The ground-state spin of spins 3/2 on a supertetrahedron

All 10 sites have spin s = 3/2. H = Σ J Sᵢ·Sⱼ over 24 bonds:
J = 1 on 5–6, 5–7, 5–8, 5–9, 6–7, 6–8, 6–10, 7–9, 7–10, 8–9, 8–10, 9–10
J = −1 on 1–5, 1–6, 1–7, 2–5, 2–8, 2–9, 3–6, 3–8, 3–10, 4–7, 4–9, 4–10
Without diagonalizing, which total spin from 0 to 15 has the least energy E(S)? M is the total Sᶻ.

Bounds are rounded outwards (lower ones down, upper ones up). Differences and the percentage come from the printed bounds.

Lieb–Mattis fails on the loop 1–5–6–1, with its 1 antiferromagnetic bond. A best collinear state turns 7, 8 down and frustrates 1–7, 2–8, 3–8, 4–7, 5–6, 5–9, 6–10, 9–10, for an energy −54 + 2×18 = −18 and |M| = 9. Others tie with it at |M| = 0.

S(A) sums the spins on the sites A, and a ⊗ b → c gives the sizes of two spins and of their sum. In a coupled state Sᵢ acts as gᵢS(A) (projection theorem), with g = 1 at first. Joining A to B adds the energy K times the product S(A)·S(B), where K = Σ J gᵢgⱼ over the bonds between them:
  Align S(1,4,7) to 9/2: g = 1/3, inner bonds −2×1×2.25 = −4.5.
  Align S(2,3,8) to 9/2: g = 1/3, inner bonds −2×1×2.25 = −4.5.
  Align S(5,10) to 3: g = 1/2.
  Align S(6,9) to 3: g = 1/2.
  S(5,10) with S(6,9), 3 ⊗ 3 → 0: product (0 − 12 − 12)/2 = −12, K = 4×1×(1/2)×(1/2) = 1, energy −12.
  S(1,4,7) with S(2,3,8), 9/2 ⊗ 9/2 → 0: product (0 − 24.75 − 24.75)/2 = −24.75, K = 0, energy 0.
So min E ≤ −2×4.5 − 12 = −21, with S = 0. A matrix-product state certifies E(8) ≤ −21.942. Any sector with a lower bound above that is out.

Split H − 7M into solvable pieces, whose minima add up to a lower bound. M′ is a piece's own M:
  −S₁·S₅ is least at 3/2 ⊗ 3/2 → 3: −2.25; likewise S₁·S₆, S₁·S₇, S₂·S₅, S₂·S₈, S₂·S₉, S₃·S₆, S₃·S₈, S₃·S₁₀, S₄·S₇, S₄·S₉ and S₄·S₁₀
  0.5 S(5,6,7)² − 3.5M′ is least at spin 5/2: 0.5×8.75 − 3.5×(5/2) = −4.375; likewise S(5,8,9)², S(6,8,10)² and S(7,9,10)²
The pieces' fields total 0 on 1, 2, 3, 4; 2×3.5 = 7 on 5…10. The field missing on single spins costs at most 4×7×(3/2) = 42. Subtract the squares' s(s+1) terms, 22.5. The sum is −12×2.25 − 4×4.375 − 42 − 22.5 = −109, so at M = S, E(S) ≥ −109 + 7S. That reaches −21.942 at S ≈ 12.44, and excludes S ≥ 13.

A moment bound minimizes ⟨H⟩ requiring only ⟨O†O⟩ ≥ 0 for spin polynomials O of a given degree (at degree 3, scalars and vectors on connected sites), and that S² acts as S(S+1) in the moments used. Optimality adds two facts about a sector's lowest state: ⟨[H, Sᵢ·Sⱼ×Sₖ]⟩ = 0, and ⟨[O, [H, O]]⟩ ≥ 0 for O = Σ c Sᵢ·Sⱼ. Certified bounds on E(S) (costs are for S = 0), with a dash where one wasn't run:
S | multiplets | degree 1 (5 moments, <0.1 s) ≥ | degree 2 (69, <0.1 s) ≥ | + optimality (69, 0.1 s) ≥ | + degree 3 (543, 1 s) ≥ | trial ≤
0 | 4269 | −30.001 | −23.563 | −23.182 | −22.344 | −21.939
1 | 11,925 | −30.001 | −23.553 | −23.194 | −22.392 | −21.923
2 | 17,225 | −30.001 | −23.529 | −23.202 | −22.436 | −21.886
3 | 19,425 | −30.001 | −23.490 | −23.195 | −22.468 | −21.861
4 | 18,657 | −30.001 | −23.431 | −23.165 | −22.478 | −21.841
5 | 15,753 | −30.001 | −23.342 | −23.109 | −22.467 | −21.823
6 | 11,845 | −30.001 | −23.208 | −23.014 | −22.432 | −21.820
7 | 7965 | −30.001 | −23.000 | −22.852 | – | −21.836
8 | 4785 | −30.001 | −22.643 | −22.553 | – | −21.942
9 | 2553 | −30.001 | −21.939 | −21.899 | – | –
10 | 1197 | −30.001 | −20.581 | – | – | –
11 | 485 | −30.001 | −18.371 | – | – | –
12 | 165 | −29.621 | −15.232 | – | – | –
The spins not listed are already excluded.

Degree 1 removes none; degree 2 removes S = 9 to 12; optimality removes none; degree 3 removes none. E(8) is enclosed to 0.611 (2.8% of 21.942). The bounds don't decide among S = 0 to 8. The trial energy for S = 0 is 0.003 above that for 8, and E(0) is enclosed to 0.405.